An electron in a layer with an electric field and Neumann walls: local-energy bounds

In effective atomic units, H = −½ d²/dz² + z acts in the 1D continuum region 0 < z < 3, with ∂ψ/∂z = 0 at z = 0 and ∂ψ/∂z = 0 at z = 3. The electric force is 1, towards the left wall. Bound E, the second level, from both sides.

Bounds, including intermediate ones, are rounded outwards (lower ones down, upper ones up). Gaps and shortfalls come from the printed numbers.

Since z ≥ 0, and the second level without it is at least 0.5483, E ≥ 0.5483.

Put z = 3x and write ψ = f(x). On 0 < x < 1,
  Hf = [−f″ + 54x f]/18.
The boundary conditions are f′(0) = 0 and f′(1) = 0. Any such f with one simple node and a bounded local energy e = Hf/f is the second eigenfunction of H − e, with eigenvalue 0, so E lies between the extremes of e. The node is put at x = 1/4. For e to stay finite, f needs f″(1/4) = 0.

The simplest choice is f = 37 − 960x² + 1664x³ − 768x⁴ = (1 − 4x)(37 + 148x − 368x² + 192x³). Then e = (320 − 51x + 1332x² − 3312x³ + 1728x⁴)/(111 + 444x − 1104x² + 576x³), which is least at x = 1 and greatest at x = 0, so 17/27 ≤ E ≤ 320/111.

Degree 7 allows:
  f = (1 − 4x)(23 + 92x − 151x² − 276x³ + 719x⁴ − 538x⁵ + 140x⁶) = 23 − 519x² + 328x³ + 1823x⁴ − 3414x⁵ + 2292x⁶ − 560x⁷,
  f′ = −1038x + 984x² + 7292x³ − 17070x⁴ + 13752x⁵ − 3920x⁶,
  f″ = −1038 + 1968x + 21876x² − 68280x³ + 68760x⁴ − 23520x⁵,
  18·Hf = 1038 − 726x − 21876x² + 40254x³ − 51048x⁴ + 121962x⁵ − 184356x⁶ + 123768x⁷ − 30240x⁸,
  e = (173 + 571x − 1362x² + 1261x³ − 3464x⁴ + 6471x⁵ − 4842x⁶ + 1260x⁷)/(69 + 276x − 453x² − 828x³ + 2157x⁴ − 1614x⁵ + 420x⁶).
Expand both polynomials in x^j(1 − x)^(7 − j):
j | numerator | denominator | ratio
0 | 173 | 69 | 2.507
1 | 1782 | 759 | 2.348
2 | 5697 | 2652 | 2.148
3 | 9071 | 3462 | 2.620
4 | 5435 | 2250 | 2.416
5 | 2223 | 948 | 2.345
6 | 579 | 225 | 2.573
7 | 68 | 27 | 2.519
The denominators are positive, so f has no other zero and e is a weighted mean of the ratios. Rows 2 and 3, rounded outwards, prove 2.148 ≤ E ≤ 2.621. Subdivision sharpens that to 2.332 ≤ E ≤ 2.525, with e least near x = 0.23.

Degree 10 does better:
  f = (1 − 4x)(25 + 100x − 140x² − 368x³ + 636x⁴ + 249x⁵ − 1263x⁶ + 1179x⁷ − 489x⁸ + 80x⁹) = 25 − 540x² + 192x³ + 2108x⁴ − 2295x⁵ − 2259x⁶ + 6231x⁷ − 5205x⁸ + 2036x⁹ − 320x¹⁰,
  f′ = −1080x + 576x² + 8432x³ − 11475x⁴ − 13554x⁵ + 43617x⁶ − 41640x⁷ + 18324x⁸ − 3200x⁹,
  f″ = −1080 + 1152x + 25296x² − 45900x³ − 67770x⁴ + 261702x⁵ − 291480x⁶ + 146592x⁷ − 28800x⁸,
  18·Hf = 1080 + 198x − 25296x² + 16740x³ + 78138x⁴ − 147870x⁵ + 167550x⁶ − 268578x⁷ + 365274x⁸ − 281070x⁹ + 109944x¹⁰ − 17280x¹¹,
  e = (180 + 753x − 1204x² − 2026x³ + 4919x⁴ − 4969x⁵ + 8049x⁶ − 12567x⁷ + 10611x⁸ − 4401x⁹ + 720x¹⁰)/(75 + 300x − 420x² − 1104x³ + 1908x⁴ + 747x⁵ − 3789x⁶ + 3537x⁷ − 1467x⁸ + 240x⁹).
Expand both polynomials in x^j(1 − x)^(10 − j):
j | numerator | denominator | ratio
0 | 180 | 75 | 2.4000
1 | 2553 | 1050 | 2.4314
2 | 13673 | 5655 | 2.4179
3 | 37050 | 15336 | 2.4159
4 | 58077 | 23370 | 2.4851
5 | 54813 | 22191 | 2.4701
6 | 34477 | 14076 | 2.4493
7 | 14837 | 6051 | 2.4520
8 | 4249 | 1731 | 2.4547
9 | 748 | 306 | 2.4444
10 | 65 | 27 | 2.4074
Rows 0 and 4, rounded outwards, prove 2.4000 ≤ E ≤ 2.4852. Subdivision sharpens that to 2.4000 ≤ E ≤ 2.4583, with e least at x = 0.

The next level is Δ ≈ 1.39 higher. Polynomials that share a numerical solution's node, near x = 0.2482, are fitted to flatten e about its energy. Checked exactly, they give:
degree | lower | upper | gap/Δ | seconds
6 | 2.23 | 2.74 | 0.37 | 0.01
8 | 2.424 | 2.457 | 0.024 | 0.02
10 | 2.44461 | 2.44512 | 3.7e-4 | 0.03
12 | 2.444832 | 2.444915 | 6.0e-5 | 0.03
15 | 2.44487262 | 2.44487308 | 3.3e-7 | 0.06

At E ≈ 2.445 the eigenfunction's series begins 1 − 22.0x² + 9x³ + 80.7x⁴ − 79.2x⁵, and f/25 begins 1 − 21.6x² + 7.68x³ + 84.3x⁴ − 91.8x⁵. The printed f of degree 10 has ⟨z⟩ ≈ 1.839, against 1.844 for the eigenfunction (both uncertified). Its bounds are 0.042 Δ apart, while its mean energy is only 1.4e-5 Δ below E (from unrounded values). With the node held at 1/4, the fit of degree 15 gives only 2.404 ≤ E ≤ 2.451, a gap of 0.034 Δ. The comparison bound falls short of the best upper bound by 1.4 Δ (potential's minimum).

Local-energy bounds on the same level with ∂ψ/∂z = −σψ at z = 3:
σ | lower | upper
0 | 2.4448 | 2.4449
0.3 | 2.4937 | 2.4938
3 | 2.6385 | 2.6386
∞ (ψ = 0) | 2.7226 | 2.7227